Glauber dynamics of the Ising antiferromagnet on the honeycomb lattice with a site on every edge

Every site of the honeycomb lattice with a site on every edge (each corner site has 3 neighbours; each edge site has 2 neighbours) has a spin + or −. A configuration's weight has a factor 1/3 per bond with equal spins. At rate 1 each site is redrawn given the rest. Bound the generator's least nonzero decay rate Δ, for all large periodic systems whose sides are multiples of 6 cells.

All bounds and ranges are rounded outwards (lower limits down, upper ones up). The percentage width comes from the printed bounds.

Dobrushin's bound. A one-site difference between two coupled copies heals at rate 1. It spreads to a neighbour no faster than its influence, the total variation by which it changes that neighbour's law. So Δ ≥ 1 − Σ influence. Throughout, outside neighbours are treated as independent, even if shared or adjacent, which only adds cases. A site's law, as one neighbour (the partner) changes, with one row for each value of its odds:
other neighbours | odds +:− without the partner | P(+) if the partner is +, − | influence
corner site:
++ | 1:9 | 1/28, 1/4 | 3/14
+− | 1:1 | 1/4, 3/4 | 1/2
−− | 9:1 | 3/4, 27/28 | 3/14
edge site:
+ | 1:3 | 1/10, 1/2 | 2/5
− | 3:1 | 1/2, 9/10 | 2/5
Here weighting corner and edge sites 7:6 multiplies each term by the neighbour's weight over the site's, and 1 − max((18/7)·2/5, (7/3)·1/2) is −1/6, so it fails.

Pairs. Minus the generator is a sum H of projectors hₓ = 1 − (conditional average over site x), which commute unless adjacent, so H² ≥ H + Σ{h,h′} over bonds. Also {h,h′} ≥ −c(th + h′/t) for any t > 0, with c the two sites' maximal correlation given the rest. The largest distinct values:
their odds without each other | joint weights | c²
1:9, 1:3 | [[1,9], [27,27]] | 216²/(10·54·28·36) = 3/35
1:1, 1:3 | [[1,9], [3,3]] | 24²/(10·6·4·12) = 1/5
So c ≤ 0.4473. Then weighting corner and edge sites 5:4 multiplies each term by the neighbour's weight over the site's, and 1 − max((12/5)·0.4473, (5/2)·0.4473) is about −0.12, so it fails.

The coefficient of h may depend on the other sites, which h leaves alone. An exact check shows {h,h′} + ah + a′h′ ≥ 0 with these a, listed by the site's odds without its partner, for partner +, −:
corner site: 1:9 → 0.326, 0.156; 1:1 → 0.41, 0.41; 9:1 → 0.156, 0.326
edge site: 1:3 → 0.488, 0.488; 3:1 → 0.488, 0.488
Over its bonds, a site's a add up to 3·0.326 = 0.978 amid +++ (corner); 0.156 + 2·0.41 = 0.976 amid ++− (corner); 2·0.41 + 0.156 = 0.976 amid +−− (corner); 3·0.326 = 0.978 amid −−− (corner); 2·0.488 = 0.976 amid ++ (edge); 0.488 + 0.488 = 0.976 amid +− (edge); 2·0.488 = 0.976 amid −− (edge). The largest possible sum is 0.978, so Δ ≥ 0.022.

Clusters. A semidefinite program shares the products in H² among the bonds and the connected sets of k sites, so that each set's Σb{h,h′} + Σah is ≥ 0 for every boundary. Then Δ ≥ 1 − Σa, summed over the sets that contain a site.
k | shapes | boundary cases | Δ ≥ (each a constant) | Δ ≥ (each a depends on the neighbours) | unknowns in the latter | seconds
2 | 1 | 6 | fails (≈ −0.095) | 0.0243 | 10 | 0.01
3 | 2 | 18 | 0.0222 | 0.0740 | 33 | 0.03
4 | 2 | 22 | 0.0866 | 0.0866 | 48 | 0.08
5 | 3 | 37 | 0.0891 | 0.0892 | 80 | 0.9
Without the positive products of non-neighbours, k = 5 gives 0.0444.

Upper bound. Δ ≤ ⟨H²⟩/⟨H⟩ for any test function. Take Σεₓuₓ, with u = 1, −1 on +, − and ε alternating in sign, of size 4:3 on corner and edge sites. With dₓ = hₓuₓ, the ratio is 1 + 2Σ_bonds Re(ε*ε′)⟨dd′⟩/Σ_sites |ε|²⟨d²⟩. Each average lies between its extremes over all boundary conditions of a surrounding patch:
patch | ⟨d²⟩ corner | ⟨d²⟩ edge | ⟨dd′⟩ | Δ ≤
5 sites (0.01 s) | 0.369 to 0.536 | 0.496 to 0.725 | 0.147 to 0.215 | 0.424
10 sites (0.02 s) | 0.425 to 0.514 | 0.552 to 0.652 | 0.168 to 0.207 | 0.290
14 sites (0.03 s) | 0.451 to 0.494 | 0.568 to 0.634 | 0.178 to 0.201 | 0.222
20 sites (0.7 s) | 0.461 to 0.49 | 0.584 to 0.616 | 0.184 to 0.198 | 0.180
Per cell, the last is 1 + (−144·0.184)/(32·0.49 + 27·0.616). So 0.0892 ≤ Δ ≤ 0.180, a width of 50% of the upper bound.